Seven spin-polarized electrons on Haldane's sphere at 2l = 13 with V₁ and V₃ repulsion

N = 7 spin-polarized electrons share the 14 orbitals of one Landau level on a sphere, a finite shell with l = 13/2. That is one flux quantum above the value 2l = 2 N − 2 of the composite-fermion liquid ν = 1/2 state. With n_m the number of pairs of angular momentum 2l − m (m odd), and Haldane's pseudopotentials V_m as coefficients,
H = n₁ + 0.25 n₃.
Bound the ground-state energy E.

Bounds are rounded outwards (lower ones down, upper ones up), and the certificate's constant down. Gaps come from the printed numbers.

The 7 numbers n_m ≥ 0 sum to 21. Spread evenly over the pair states they give 6.981, the mean energy of all 3,432 states. The occupations 01111000001110 of the L_z orbitals give E ≤ 5.355. An unrestricted determinant (0.1 s) gives E ≤ 5.196. The best vector in 169 occupation states (10 ms) gives E ≤ 4.536. Gaps to the best upper bound are given as shares of the 2.445 gained below that mean.

Minimizing ⟨H⟩ over mean n_m, under conditions that every state obeys, bounds E from below. The rank-k density multipole has the square G_k = 7 + 2 Σ R_k(m) n_m ≥ 0, where the 6j symbol in R_k(m) = 14(−1)^m{13/2 13/2 13−m; 13/2 13/2 k} makes it a polynomial in x = (13 − m)(14 − m)/97.5 − 1: R₁ = x, R₂ = (195 x² + 2 x − 65)/128.
With G₁ alone, the minimum 1.277 has n₃ ≈ 5.11 and n₅ ≈ 15.89, where R₁ ≈ 0.128, −0.262 and G₁ = 0. Dually, with rounded multipliers, every V_m ≥ 0.1677 + 0.6414 R₁, and Σ R_k n_m ≥ −3.5, so E ≥ 21·0.1677 − 3.5·0.6414 ≥ 1.276.
With G₁ and G₂ alone, the minimum 3.306 has n₃ ≈ 13.23, n₅ ≈ 3.49 and n₁₃ ≈ 4.28, where R₂ ≈ −0.481, −0.408, 1.000 and G₁ = G₂ = 0. Dually, again with rounded multipliers, every V_m ≥ 0.3382 + 0.7114 R₁ + 0.3732 R₂, so E ≥ 21·0.3382 − 3.5·1.0846 ≥ 3.306.
With G₁, …, G₃ alone, the minimum 3.620 has n₁ ≈ 1.45, n₃ ≈ 8.67, n₅ ≈ 7.31 and n₁₃ = 343/96, where R₃ ≈ −0.356, −0.221, 0.343, −1.000 and G₁ = G₂ = G₃ = 0.
With G₁, …, G₅ alone, the minimum 3.624 has n₁ ≈ 1.42, n₃ ≈ 8.80, n₅ ≈ 7.13, n₁₁ ≈ 0.434 and n₁₃ ≈ 3.21, where R₅ ≈ −0.400, 0.326, −0.350, −0.212, −1.000 and G₁ = G₂ = G₃ = G₅ = 0.
Each row gives the bound, and the multipole that its minimum violates most, both from unrounded n_m.
conditions | E ≥ | gap | worst multipole | time
G_k, k ≤ 1 | 1.277 | 133% | G₂ = −11 | <1 ms
G_k, k ≤ 2 | 3.306 | 50% | G₉ = −8.9 | <1 ms
G_k, k ≤ 3 | 3.620 | 37% | G₉ = −8.1 | <1 ms
G_k, k ≤ 4 | 3.620 | 37% | G₉ = −8.1 | <1 ms
G_k, k ≤ 5 | 3.624 | 37% | G₉ = −6.9 | <1 ms
G_k, k ≤ 6 | 3.624 | 37% | G₉ = −6.9 | <1 ms
G_k, k ≤ 8 | 3.629 | 37% | G₉ = −5.3 | <1 ms
G_k, k ≤ 10 | 3.646 | 36% | all ≥ 0 | 1 ms

A rounded certificate for the full linear program subtracts
0.467 G₁ + 0.306 G₂ + 0.062 G₃ + 0.003 G₉
from H, leaving the constant −5.86600 and pair energies ≥ 0.45200. So E ≥ 21·0.45200 − 5.86600 ≥ 3.626. The best trial state's excess of 0.910 over that sits, by unrounded values, in G₂ (44%), G₃ (26%), n₇ (11%), G₁ (9%) and n₉ (7%), with the other 3% in smaller terms. The unrounded certificate, which isn't printed, proves the stronger 3.646.

For cubic O, O†O + OO† has no three-body part, so it constrains the n_m too. Its positivity for O = a†a†a† (T1: 15 blocks up to 2×2, 20 ms) gives 4.282 (gap 10%). Adding O = a†a†a (T2: 19 blocks up to 7×7, 80 ms) gives 4.380 (gap 6.4%). In all, 4.380 ≤ E ≤ 4.536, with the lower bound from the run with T2, whose own certificate isn't printed.

The mean n_m at each optimum, and the structure factor from all the unrounded n_m (uncertified):
m | x | spread evenly | linear program | + T1, T2 | best trial
1 | 0.60 | 5.77 | 1.26 | 2.18 | 2.55
3 | 0.13 | 4.85 | 9.56 | 8.82 | 7.95
5 | −0.26 | 3.92 | 6.13 | 3.42 | 3.91
7 | −0.57 | 3.00 | 0 | 2.06 | 2.54
9 | −0.79 | 2.08 | 0 | 2.72 | 2.29
11 | −0.94 | 1.15 | 2.89 | 1.61 | 1.47
13 | −1.00 | 0.23 | 1.17 | 0.20 | 0.29
G_k/7 for k = 1, …, 12, linear program: 0, 0, 0, 2.66, 0.63, 0.92, 0.45, 0.21, 0, 0.13, 0.58, 1.30.
+ T1, T2: 0.00, 0.19, 0.41, 1.44, 1.43, 0.57, 0.35, 0.16, 0.28, 0.51, 0.72, 0.52.
Best trial: 0.03, 0.19, 0.54, 1.33, 1.19, 0.66, 0.38, 0.27, 0.34, 0.48, 0.60, 0.56.

With the same H and other fluxes:
2l | E ≥ | E ≤
11 | 5.844 | 6.102
12 | 5.076 | 5.260
13 | 4.380 | 4.536
14 | 3.680 | 3.869
The cusp E(12) + E(14) − 2E(13) lies between −0.316 and 0.369, which leaves its sign open.